5 to 23 fermions held together by a Yukawa potential in two dimensions

N identical fermions move in the two-dimensional continuum at zero total momentum, with H = Σpᵢ²/2m + Σv(rᵢⱼ) over all pairs and v(r) = −exp(−0.05r)/r. Units are ħ = m = 1. They have three spin states. Bound the bottom E of the spectrum when these hold 2 + 2 + 1, 3 + 2 + 1, 6 + 5 + 2 or 15 + 4 + 4 particles.

Bounds are rounded outwards (lower ones down, upper ones up), with each boson energy in the summary rounded up. Gaps come from the printed numbers.

Pairs. At zero total momentum H is the sum over pairs of ap² + v with a = 2/N (Hall–Post), so an even pair is above that operator's lowest even level, and an odd pair above its lowest odd one (0 if there is none). Even pairs outnumber odd ones by at most Σ(column − row) over the Young diagram whose columns are the spin populations.
Stars. H is also half the sum, over each choice of a central particle, of the others moving independently around it in ap² + v with a = 1/(N − 1) (Lévy-Leblond). They must fill its levels by Pauli's rule. Let Fₙ be the sum of the lowest n states; labels such as 1p count the levels within a partial wave. A spin state with n particles then contributes [(N − n)Fₙ + nFₙ₋₁]/2.
Upper bounds come from determinants of oscillator orbitals, the lowest being exp(−r²/2s), filled in the order x, y, xx, xy, …. With Q quanta, their internal kinetic energy is (Q + (N − 1))/2s, and their potential energy is a sum of Talmi integrals Iₖ, the means of v in the densities r²ᵏ exp(−r²/2s). As v is concave in r², any tangent α + λr² lies above it, and that solvable problem bounds E from the same side (envelope theory).

N = 2 + 2 + 1. At a = 2/5 the even and odd levels are at least −2.451 and −0.231. The diagram gives 2, so at least 4 of the 10 pairs are odd, and E ≥ 6 × (−2.451) + 4 × (−0.231) ≥ −15.63. At a = 1/4 the lowest states are at or above −3.951 (1s) and −0.397 (2s), so E ≥ 3 F₂ + 4 F₁ = 3 × (−4.348) + 4 × (−3.951) ≥ −28.85. The determinant has Q = 2 and ⟨H⟩ = 3/s + (23/4)I₀ + (7/2)I₁ + (3/4)I₂. At s = 0.379, I₀, I₁, … ≈ −1.987, −0.9693, −0.7152, so ⟨H⟩ ≈ 7.92 − 15.35 and E ≤ −7.43. The tangent at r = 1.81 has α ≈ −0.7799 and λ ≈ 0.08400, so E ≤ 10α + 6√(10λ) ≤ −2.29.

N = 3 + 2 + 1. At a = 1/3 the even and odd levels are at least −2.951 and −0.286. The diagram gives 0, so on average at least 7.5 of the 15 pairs are odd, and E ≥ 7.5 × (−2.951) + 7.5 × (−0.286) ≥ −24.28. At a = 1/5 the lowest states are at or above −4.951 (1s) and −0.508 (2s, 1p ×2), so E ≥ 1.5 F₃ + 3.5 F₂ + 3.5 F₁ = 1.5 × (−5.967) + 3.5 × (−5.459) + 3.5 × (−4.951) ≥ −45.39. The determinant has Q = 3 and ⟨H⟩ = 4/s + 7I₀ + 7I₁ + I₂. At s = 0.345, I₀, I₁, … ≈ −2.0847, −1.0182, −0.75185, so ⟨H⟩ ≈ 11.594 − 22.472 and E ≤ −10.87. The tangent at r = 1.71 has α ≈ −0.8283 and λ ≈ 0.09965, so E ≤ 15α + 8√(12λ) ≤ −3.67.

N = 6 + 5 + 2. At a = 2/13 the even and odd levels are at least −6.451 and −0.674. The diagram gives −17, so on average at least 47.5 of the 78 pairs are odd, and E ≥ 30.5 × (−6.451) + 47.5 × (−0.674) ≥ −228.8. At a = 1/12 the lowest states are at or above −11.951 (1s), −1.285 (2s), −1.284 (1p ×2) and −0.432 (3s, 2p ×2), so E ≥ 3.5 F₆ + 7 F₅ + 2.5 F₄ + 5.5 F₂ + F₁ = 3.5 × (−16.668) + 7 × (−16.236) + 2.5 × (−15.804) + 5.5 × (−13.236) + 1 × (−11.951) ≥ −296.3. The determinant has Q = 15 and ⟨H⟩ = 13.5/s + (359/16)I₀ + (629/16)I₁ − (91/16)I₂ + (291/16)I₃ + (15/4)I₄. At s = 0.213, I₀, I₁, … ≈ −2.666, −1.309, −0.9697, −0.8002, −0.6943, so ⟨H⟩ ≈ 63.4 − 122.9 and E ≤ −59.5. The tangent at r = 1.56 has α ≈ −0.9125 and λ ≈ 0.1313, so E ≤ 78α + 27√(26λ) ≤ −21.2.

N = 15 + 4 + 4. At a = 2/23 the even and odd levels are at least −11.46 and −1.23. The diagram gives −105, so at least 179 of the 253 pairs are odd, and E ≥ 74 × (−11.46) + 179 × (−1.23) ≥ −1069. At a = 1/22 the lowest states are at or above −21.96 (1s), −2.40 (2s, 1p ×2), −0.84 (3s, 2p ×2, 1d ×2) and −0.41 (4s, 3p ×2, 2d ×2, 1f ×2), so E ≥ 4 F₁₅ + 7.5 F₁₄ + 19 F₄ + 4 F₃ = 4 × (−35.82) + 7.5 × (−35.41) + 19 × (−29.16) + 4 × (−26.76) ≥ −1070. The determinant has Q = 48 and ⟨H⟩ = 35/s + ⟨V⟩. At s = 0.194, ⟨H⟩ ≈ 180.41 − 348.39 and E ≤ −167. The tangent at r = 1.77 has α ≈ −0.7986 and λ ≈ 0.08983, so E ≤ 253α + 70√(46λ) ≤ −59.

Summary. The first bound puts every pair in the even level. The gap is between the best lower bound and the upper one, relative to the size of the lower bound.
N | no Pauli rule | parity | stars | upper bound | gap
2 + 2 + 1 | −24.51 | −15.63 | −28.85 | −7.43 | 52% (parity)
3 + 2 + 1 | −44.27 | −24.28 | −45.39 | −10.87 | 55% (parity)
6 + 5 + 2 | −503.2 | −228.8 | −296.3 | −59.5 | 74% (parity)
15 + 4 + 4 | −2900 | −1069 | −1070 | −167 | 84% (parity)
Subtracting the energy of a Gaussian state of as many bosons proves that antisymmetry costs at least −15.63 + 19.13 = 3.50 for N = 5, −24.28 + 34.59 = 10.31 for N = 6, −228.8 + 394.3 = 165.5 for N = 13 and −1069 + 2272 = 1203 for N = 23.